Ground-state bootstrap of a Fermi–Pasta–Ulam–Tsingou chain with fixed ends

On the whole of ℝ⁴, with ħ = 1, H = ½(p_x² + p_y² + p_z² + p_w²) + V and
  V = −[x² + (y − x)² + (z − y)² + (w − z)² + w²] + [x⁴ + (y − x)⁴ + (z − y)⁴ + (w − z)⁴ + w⁴] + 0.5y².
Bound the ground energy E₀ on both sides.

Bounds, including derived ones, are rounded outwards (lower ones down, upper ones up). Widths and growth factors come from the printed numbers.

Expanded, V = 2x⁴ − 4x³y + 6x²y² − 4xy³ + 2y⁴ − 4y³z + 6y²z² − 4yz³ + 2z⁴ − 4z³w + 6z²w² − 4zw³ + 2w⁴ − 2x² + 2xy − 1.5y² + 2yz − 2z² + 2zw − 2w². The ground state is invariant under (x, y, z, w) → (−x, −y, −z, −w). The partial derivatives of V are
  V_x = 8x³ − 12x²y + 12xy² − 4y³ − 4x + 2y
  V_y = −4x³ + 12x²y − 12xy² + 8y³ − 12y²z + 12yz² − 4z³ + 2x − 3y + 2z
  V_z = −4y³ + 12y²z − 12yz² + 8z³ − 12z²w + 12zw² − 4w³ + 2y − 4z + 2w
  V_w = −4z³ + 12z²w − 12zw² + 8w³ + 2z − 4w
Stationarity, ⟨[H, O]⟩ = 0, gives
  O = xp_x: ⟨p_x²⟩ = 8⟨x⁴⟩ − 12⟨x³y⟩ + 12⟨x²y²⟩ − 4⟨xy³⟩ − 4⟨x²⟩ + 2⟨xy⟩
  O = yp_y: ⟨p_y²⟩ = −4⟨x³y⟩ + 12⟨x²y²⟩ − 12⟨xy³⟩ + 8⟨y⁴⟩ − 12⟨y³z⟩ + 12⟨y²z²⟩ − 4⟨yz³⟩ + 2⟨xy⟩ − 3⟨y²⟩ + 2⟨yz⟩
  O = zp_z: ⟨p_z²⟩ = −4⟨y³z⟩ + 12⟨y²z²⟩ − 12⟨yz³⟩ + 8⟨z⁴⟩ − 12⟨z³w⟩ + 12⟨z²w²⟩ − 4⟨zw³⟩ + 2⟨yz⟩ − 4⟨z²⟩ + 2⟨zw⟩
  O = wp_w: ⟨p_w²⟩ = −4⟨z³w⟩ + 12⟨z²w²⟩ − 12⟨zw³⟩ + 8⟨w⁴⟩ + 2⟨zw⟩ − 4⟨w²⟩
  O = xp_y − yp_x: −4⟨x⁴⟩ + 4⟨x³y⟩ − 4⟨xy³⟩ − 12⟨xy²z⟩ + 12⟨xyz²⟩ − 4⟨xz³⟩ + 4⟨y⁴⟩ + 2⟨x²⟩ + ⟨xy⟩ + 2⟨xz⟩ − 2⟨y²⟩ = 0
  O = xp_z − zp_x: −8⟨x³z⟩ + 12⟨x²yz⟩ − 4⟨xy³⟩ − 12⟨xyz²⟩ + 8⟨xz³⟩ − 12⟨xz²w⟩ + 12⟨xzw²⟩ − 4⟨xw³⟩ + 4⟨y³z⟩ + 2⟨xy⟩ + 2⟨xw⟩ − 2⟨yz⟩ = 0
So E₀ = ⟨ε⟩, with ε = 6x⁴ − 12x³y + 18x²y² − 12xy³ + 6y⁴ − 12y³z + 18y²z² − 12yz³ + 6z⁴ − 12z³w + 18z²w² − 12zw³ + 6w⁴ − 4x² + 4xy − 3y² + 4yz − 4z² + 4zw − 4w².

Every state has ⟨O†O⟩ ≥ 0, and the ground state also has ⟨O†[H, O]⟩ ≥ 0, as O cannot lower its energy. For O = ∂_x + W, with a polynomial W, these are ⟨P⟩ ≥ 0 and ⟨N⟩ ≥ 0, where
  P = xV_x + W² − W_x, N = ½V_xx − 2WV_x + 0.5|∇W|², and likewise in the other variables.

From below:
  O = ∂_x + x − 0.3y − 0.1z: P₁ = 8x⁴ − 12x³y + 12x²y² − 4xy³ − 3x² + 1.4xy − 0.2xz + 0.09y² + 0.06yz + 0.01z² − 1
  O = ∂_y − 0.3x + 1.4y − 0.4z − 0.1w: P₂ = −4x³y + 12x²y² − 12xy³ + 8y⁴ − 12y³z + 12y²z² − 4yz³ + 0.09x² + 1.16xy + 0.24xz + 0.06xw − 1.04y² + 0.88yz − 0.28yw + 0.16z² + 0.08zw + 0.01w² − 1.4
  O = ∂_z − 0.1x − 0.4y + 1.1z − 0.4w: P₃ = −4y³z + 12y²z² − 12yz³ + 8z⁴ − 12z³w + 12z²w² − 4zw³ + 0.01x² + 0.08xy − 0.22xz + 0.08xw + 0.16y² + 1.12yz + 0.32yw − 2.79z² + 1.12zw + 0.16w² − 1.1
  O = ∂_w − 0.1y − 0.4z + 1.1w: P₄ = −4z³w + 12z²w² − 12zw³ + 8w⁴ + 0.01y² + 0.08yz − 0.22yw + 0.16z² + 1.12zw − 2.79w² − 1.1
  ε − 0.5P₁ − 0.5P₂ − 0.5P₃ − 0.5P₄ = 2x⁴ − 4x³y + 6x²y² − 4xy³ + 2y⁴ − 4y³z + 6y²z² − 4yz³ + 2z⁴ − 4z³w + 6z²w² − 4zw³ + 2w⁴ − 2.55x² + 2.68xy + 0.09xz − 0.07xw − 2.61y² + 2.93yz + 0.09yw − 2.77z² + 2.84zw − 2.69w² + 2.3
This is 0.2 plus a sum of squares, whose exact Gram matrix has size 11.
Hence E₀ ≥ 0.2.

From above:
  O = ∂_x + 4x − 0.1y − 0.1z − 0.1w: N₅ = −64x⁴ + 97.6x³y + 1.6x³z + 1.6x³w − 98.4x²y² − 2.4x²yz − 2.4x²yw + 34.4xy³ + 2.4xy²z + 2.4xy²w − 0.8y⁴ − 0.8y³z − 0.8y³w + 44x² − 28.8xy − 0.8xz − 0.8xw + 6.4y² + 0.4yz + 0.4yw + 6.015
  O = ∂_y − 0.1x + 4.4y − 0.1w: N₆ = −0.8x⁴ + 37.6x³y − 0.8x³w − 108x²y² + 2.4x²yw + 107.2xy³ − 2.4xy²z − 2.4xy²w + 2.4xyz² − 0.8xz³ − 70.4y⁴ + 105.6y³z + 1.6y³w − 105.6y²z² − 2.4y²zw + 35.2yz³ + 2.4yz²w − 0.8z³w + 6.4x² − 30.2xy + 0.4xz + 0.4xw + 38.4y² − 29.6yz − 0.6yw + 6z² + 0.4zw + 8.19
  O = ∂_z − 0.1x + 4.3z − 0.2w: N₇ = −0.8xy³ + 2.4xy²z − 2.4xyz² + 1.6xz³ − 2.4xz²w + 2.4xzw² − 0.8xw³ + 34.4y³z − 1.6y³w − 103.2y²z² + 4.8y²zw + 103.2yz³ − 4.8yz²w − 68.8z⁴ + 106.4z³w − 108z²w² + 39.2zw³ − 1.6w⁴ + 0.4xy − 0.8xz + 0.4xw + 6y² − 29.2yz + 0.8yw + 46.4z² − 30.8zw + 6.8w² + 7.27
  O = ∂_w − 0.1x − 0.1y − 0.2z + 4.1w: N₈ = −0.8xz³ + 2.4xz²w − 2.4xzw² + 1.6xw³ − 0.8yz³ + 2.4yz²w − 2.4yzw² + 1.6yw³ − 1.6z⁴ + 37.6z³w − 103.2z²w² + 101.6zw³ − 65.6w⁴ + 0.4xz − 0.8xw + 0.4yz − 0.8yw + 6.8z² − 30zw + 44.8w² + 6.435
  −ε − 0.11N₅ − 0.11N₆ − 0.11N₇ − 0.11N₈ = 1.128x⁴ − 2.872x³y − 0.176x³z − 0.088x³w + 4.704x²y² + 0.264x²yz − 3.488xy³ − 0.264xy²z − 0.088xw³ + 1.832y⁴ − 3.312y³z + 0.088y³w + 4.968y²z² − 0.264y²zw − 3.136yz³ + 0.264yzw² − 0.176yw³ + 1.744z⁴ − 3.752z³w + 5.232z²w² − 3.488zw³ + 1.392w⁴ − 1.544x² + 2.446xy + 0.088xz + 0.088xw − 2.588y² + 2.38yz + 0.022yw − 2.512z² + 2.644zw − 1.676w² − 3.0701
This is −4.8 plus a sum of squares, whose exact Gram matrix has size 11.
Hence E₀ ≤ 4.8.

Give weight 1 to x, y, z and w and weight 2 to each momentum. Both conditions, for all O up to a total weight, and stationarity, for products of two such O, form a semidefinite program in the moments. Its least and greatest ⟨H⟩ bound E₀, and its duals are checked exactly. The width between the bounds is relative to the zero-point energy, E₀ − min V ≈ 3.19.

constraints | free moments | lower | upper | width | seconds
⟨V⟩ with position moments only | 45 | −1.1079 | none | — | 0.03
weight 2, without ⟨O†[H, O]⟩ ≥ 0 | 39 | 0.27 | none | — | 0.05
weight 2 (19 operators) | 39 | 0.27 | 3.96 | 1.2 | 0.08
weight 3 (55 operators) | 143 | 2.112 | 2.47 | 0.11 | 2

Trial states give E₀ ≤ 2.55 (Hartree product) and E₀ ≤ 2.144 (15 oscillator states a variable). The bootstrap's upper bound passes the first at weight 3.

With constraints left out at weight 3, each bound's distance from the opposite end of the best interval, [2.112, 2.144], grows by the factor in brackets:

restriction | lower | upper
no O above weight 2 mixes variables | 1.37 (×24) | 3.35 (×3.5)
⟨O†O⟩ only without momenta | −1.01 (×99) | 3.69 (×4.4)
⟨O†O⟩ only to weight 2 | 0.27 (×59) | 3.96 (×5.2)
no O of weight 3 acts on x | 1.49 (×20) | 3.04 (×2.6)
no O of weight 3 acts on w | 1.50 (×20) | 3.03 (×2.6)

The same constraints bound other means. The further columns are uncertified.

mean of | certified at weight 3 | a loose optimum at weight 2, without ⟨O†[H, O]⟩ ≥ 0 | Hartree product state
x² | [0.289, 0.375] | 0.56 | 0.26
y² | [0.255, 0.329] | 0.44 | 0.19
z² | [0.28, 0.41] | 0.59 | 0.21
w² | [0.294, 0.388] | 0.56 | 0.26
xy | [0.070, 0.138] | 0.16 | 0 within 10⁻⁴
zw | [0.087, 0.176] | 0.23 | 0 within 10⁻⁴
yw | [0.015, 0.093] | 0.099 | 0 within 10⁻⁴
x⁴ | [0.248, 0.333] | 0.32 | 0.18
p_x² | [0.91, 1.10] | 0.50 | 0.99

O = 0.81x + 0.79y + z + 0.84w − 0.1x³ has zero mean, ⟨O[H, O]⟩ ≤ 1.434 and ⟨O²⟩ ≥ 1.3612, so E₁ − E₀ ≤ 1.054 (diagonalization gives 0.911). The variance of w is at least 0.294, so the dipole sum rule makes its polarizability at least 4 × 0.294² ≥ 0.345. The harmonic approximation min V + ½Σω, with min V ≈ −1.048 and ω ≈ 1.02, 1.54, 2.75, 3.81, gives 3.512, which is provably too high.